A wire network of seven cells at flux 1/10 per square

1 2 ·
3 4 5
6 7 ·

Equal digits mark the unit squares of one cell, and thin wires follow the cells' outlines. With f = 1/10 flux quanta per square, bound the lowest eigenvalue λ of (−i d/ds − a)², where a is the vector potential along a wire and junctions are Kirchhoff. In a superconductor, λ sets the Little–Parks shift of Tc.

Bounds are rounded outwards (lower ones down, upper ones up). Percentages come from the printed bounds.

From the picture's lower left corner, the junctions are at A(1, 3), B(0, 2), C(1, 2), D(2, 2), E(0, 1), F(1, 1), G(2, 1), H(1, 0). A ring of length P whose flux is δ from an integer costs at least (2πδ/P)². Share out each wire's kinetic energy among rings:

cells enclosed | wires | P | flux | level | share | share×level ≥
1, 2, 4, 5 | AB AD BC CF DG′ FG | 10 | 2/5 | 4π²/625 | 1/2 | 0.0315
1, 3, 4, 6 | AB AC BE CD DG EH FG FH | 10 | 2/5 | 4π²/625 | 1/2 | 0.0315
2, 3, 4, 7 | AC AD BC BE DG EF FH GH | 10 | 2/5 | 4π²/625 | 1/2 | 0.0315
4, 5, 6, 7 | CD CF DG′ EF EH GH | 10 | 2/5 | 4π²/625 | 1/2 | 0.0315

No wire's shares may exceed 1 in all, and each wire collects share×level from every ring through it. The phase θ is for later.

wire | cells beside it | ℓ | θ = 2πf∫x dy | share used | cost per probability
AB | 1 | 2 | 0 | 1 | 0.0315 + 0.0315 = 0.0630
AC | 1, 2 | 1 | −π/5 | 1 | 0.0315 + 0.0315 = 0.0630
AD | 2 | 2 | −2π/5 | 1 | 0.0315 + 0.0315 = 0.0630
BC | 1, 3 | 1 | 0 | 1 | 0.0315 + 0.0315 = 0.0630
BE | 3 | 1 | 0 | 1 | 0.0315 + 0.0315 = 0.0630
CD | 2, 4 | 1 | 0 | 1 | 0.0315 + 0.0315 = 0.0630
CF | 3, 4 | 1 | −π/5 | 1 | 0.0315 + 0.0315 = 0.0630
DG | 4, 5 | 1 | −2π/5 | 1 | 0.0315 + 0.0315 = 0.0630
DG′ | 5 | 3 | −3π/5 | 1 | 0.0315 + 0.0315 = 0.0630
EF | 3, 6 | 1 | 0 | 1 | 0.0315 + 0.0315 = 0.0630
EH | 6 | 2 | 0 | 1 | 0.0315 + 0.0315 = 0.0630
FG | 4, 7 | 1 | 0 | 1 | 0.0315 + 0.0315 = 0.0630
FH | 6, 7 | 1 | −π/5 | 1 | 0.0315 + 0.0315 = 0.0630
GH | 7 | 2 | −2π/5 | 1 | 0.0315 + 0.0315 = 0.0630

The cheapest wire bounds the whole, so λ ≥ 0.0630, set by every wire. From above, London's trial state has constant modulus. If its phase winds (0, 0, 0, 0, 0, 0, 0) times around the cells, its loop currents 2πj obey Kirchhoff's equations, with lengths as resistances and winding − flux as the source:

4j₁ − j₂ − j₃ = −1/10
−j₁ + 4j₂ − j₄ = −1/10
−j₁ + 4j₃ − j₄ − j₆ = −1/10
−j₂ − j₃ + 4j₄ − j₅ − j₇ = −1/10
−j₄ + 4j₅ = −1/10
−j₃ + 4j₆ − j₇ = −1/10
−j₄ − j₆ + 4j₇ = −1/10

Thus j ≈ (−0.059459, −0.061486, −0.076351, −0.086486, −0.046622, −0.059459, −0.061486), and Σj×(right side) ≈ 0.045135. Times 4π², over the total length 20, this gives λ ≤ 0.08910. The windings (0, 0, 1, 0, 0, 0, 0) give the next-lowest value, 0.4312.

Solving on each wire gives an exact count. The levels below k² number Σ⌊kℓ/π⌋ plus the negative pivots of the Hermitian matrix with diagonal Σ cot kℓ and off-diagonals −Σexp(iθ)/sin kℓ.

Here every kℓ is below π, so only the pivots count.

k | pivots, A to H | count
0.2954 | 6.27, 7.55, 8.85, 6.10, 5.86, 8.26, 3.06, 0.0017 | 0
0.2955 | 6.27, 7.55, 8.84, 6.10, 5.86, 8.25, 3.06, −0.0024 | 1

The count gives 0.087261 ≤ λ ≤ 0.087321. The rings reach 72% of that upper bound, and London's exceeds it by 2.0%.

The three methods at this and other fields:

flux f | rings' bound, best shares | λ | London's bound | windings
1/20 | 0.0157 | 0.0221 to 0.0222 | 0.0223 | (0, 0, 0, 0, 0, 0, 0)
1/10 | 0.0631 | 0.087261 to 0.087321 | 0.0891 | (0, 0, 0, 0, 0, 0, 0)
1/5 | 0.114 | 0.257 to 0.258 | 0.357 | (0, 0, 0, 0, 0, 0, 0)
3/10 | 0.176 | 0.388 to 0.389 | 0.472 | (0, 0, 0, 1, 0, 0, 0)
2/5 | 0.226 | 0.475 to 0.476 | 0.583 | (1, 0, 0, 1, 0, 1, 0)
1/2 | 0.342 | 0.451 to 0.452 | 0.574 | (0, 1, 1, 0, 1, 0, 1)